Quantum bond vibrations in an acyclic C₁₃H₁₅⁺ skeleton

In a Su–Schrieffer–Heeger model without Coulomb terms, 12 π electrons in all, each of spin ½, move on 13 carbon atoms, bonded along 1–2–3–4–5–6–7–8–9–10–11, 3–13, 9–12. The one-electron matrix h has −t on each of the 12 bonds, and each t is the coordinate of its own untruncated oscillator, with the potential (t − 1)²/κ and the quantum ω. In units of an unstrained bond's hopping, κ = 0.5 and ω = 0.1. Enclose the ground energy E, counted from the free oscillators' zero-point energy.

Bounds are rounded outwards (lower ones down, upper ones up), and both terms of a bond's energy are rounded so as to lower it. The tables' gaps come from the printed numbers.

At t = 1, det(x + h) = x(x − 1)(x + 1)(x⁴ − 4x² + 1)(x⁶ − 7x⁴ + 13x² − 5). The occupied Hückel levels are −2.042, −1.932, −1.520, −1.000, −0.720, −0.518, which give −15.464. A Lewis structure that doubles 1–2, 3–13, 5–6, 7–8, 9–12, 10–11, at t = 1.5, gives E ≤ −6·2.5 = −15.

At any geometry the electrons' energy is at least −tr|X| − μ, with X = h − μ, and tr|X| ≤ tr(A + XA⁻¹X)/2 for every matrix A > 0. That is quadratic in the t's, so H lies above a set of softened harmonic oscillators. For μ = 0 and a diagonal A, each atom adds −A/2. A bond gains −ct², with c the mean of 1/A on its two atoms, and its ground energy is −c/(1 − κc) + (ω/2)(√(1 − κc) − 1).
A = 1.9, as in McClelland's bound, gives E ≥ −13·0.95 − 12(0.7143 + 0.0071) = −21.0068. Better, take A = 1.4 on the four atoms with one bond, 1.9 on the seven atoms with two bonds and 2.3 on the two atoms with three bonds:
two bonds of type 1–2: c = 165/266, 1 − κc = 367/532, energy −0.8992 − 0.0085
two bonds of type 1–3: c = 185/322, 1 − κc = 459/644, energy −0.8062 − 0.0078
four bonds of type 2–2: c = 10/19, 1 − κc = 14/19, energy −0.7143 − 0.0071
four bonds of type 2–3: c = 210/437, 1 − κc = 332/437, energy −0.6326 − 0.0065
So E ≥ −(4·1.4 + 7·1.9 + 2·2.3)/2 − 2·0.9077 − 2·0.814 − 4·0.7214 − 4·0.6391 = −20.6354.

From above, relaxing the bonds to t = 1 + κp, with p the bond order, moves the levels to −2.65, −2.49, −2.01, −1.42, −1.08, −0.79, at an elastic cost of 2.726. From the unrounded levels, that determinant gives E ≤ −18.160, and mixing in states with one phonon and one electron–hole pair gives E ≤ −18.189 (30 ms). The unrounded levels' HOMO–LUMO gap goes from 0.518 to 0.792. The tables give upper minus lower bound relative to the upper bound's gain over Hückel, here 2.725. The choice A = |X|, with μ at the Fermi level, makes the inequality exact at one geometry. At the relaxed one its diagonal is 1.38, 1.78, 2.09, 1.61, 1.75, 1.66, 1.75, 1.61, 2.09, 1.78, 1.38, 1.20, 1.20. The first two rows are worked above, and each later bound is a separate certificate with a full matrix A.
A | E ≥ | gap
a number | −21.0068 | 103%
by number of bonds | −20.6354 | 90%
|X| with every t ≈ 1.32 | −18.558 | 14%
|X| at the relaxed geometry | −18.315 | 4.6%
optimized (30 ms) | −18.311 | 4.5%

At the relaxed geometry the comparison potential touches the true one and is convex, so for classical nuclei that geometry is the global minimum (to 10⁻⁶ in energy). The optimized A leaves frequencies of 0.61, 0.63, 0.65, 0.68, 0.74, 0.74, 0.79, 0.81, 0.82, 0.85, 0.87, 0.87 times ω. Against the determinant it loses 0.151, 2.4% of that in the potential's minimum and 97.6% in zero-point energy, while the phonon admixture gains 0.029. Uncertified:
bonds | Hückel p | relaxed t | mean t in the lower bound
1–2, 10–11 | 0.91 | 1.47 | 1.46
2–3, 9–10 | 0.40 | 1.17 | 1.17
3–4, 8–9 | 0.49 | 1.23 | 1.23
3–13, 9–12 | 0.76 | 1.40 | 1.40
4–5, 7–8 | 0.69 | 1.36 | 1.35
5–6, 6–7 | 0.61 | 1.30 | 1.30

one change | range of relaxed t | E ≥, relaxed A | E ≥, optimized A | E ≤ | gap
ω = 0.03 | as above | −18.207 | −18.206 | −18.169 | 1.4%
ω = 0.3 | as above | −18.623 | −18.593 | −18.240 | 13%
ω = 0.5 | as above | −18.931 | −18.858 | −18.282 | 20%
ω = 1 | as above | −19.702 | −19.473 | −18.364 | 38%
κ = 0.1 | 1.04 to 1.09 | −16.034 | −16.034 | −16.005 | 5.4%
κ = 0.2 | 1.08 to 1.18 | −16.604 | −16.603 | −16.549 | 5.0%
κ = 0.3 | 1.11 to 1.28 | −17.174 | −17.172 | −17.094 | 4.8%
κ = 1.2 | 1.34 to 2.15 | unstable | −22.327 | −22.075 | 3.8%
κ = 1.5 | 1.40 to 2.45 | unstable | −24.077 | −23.762 | 3.8%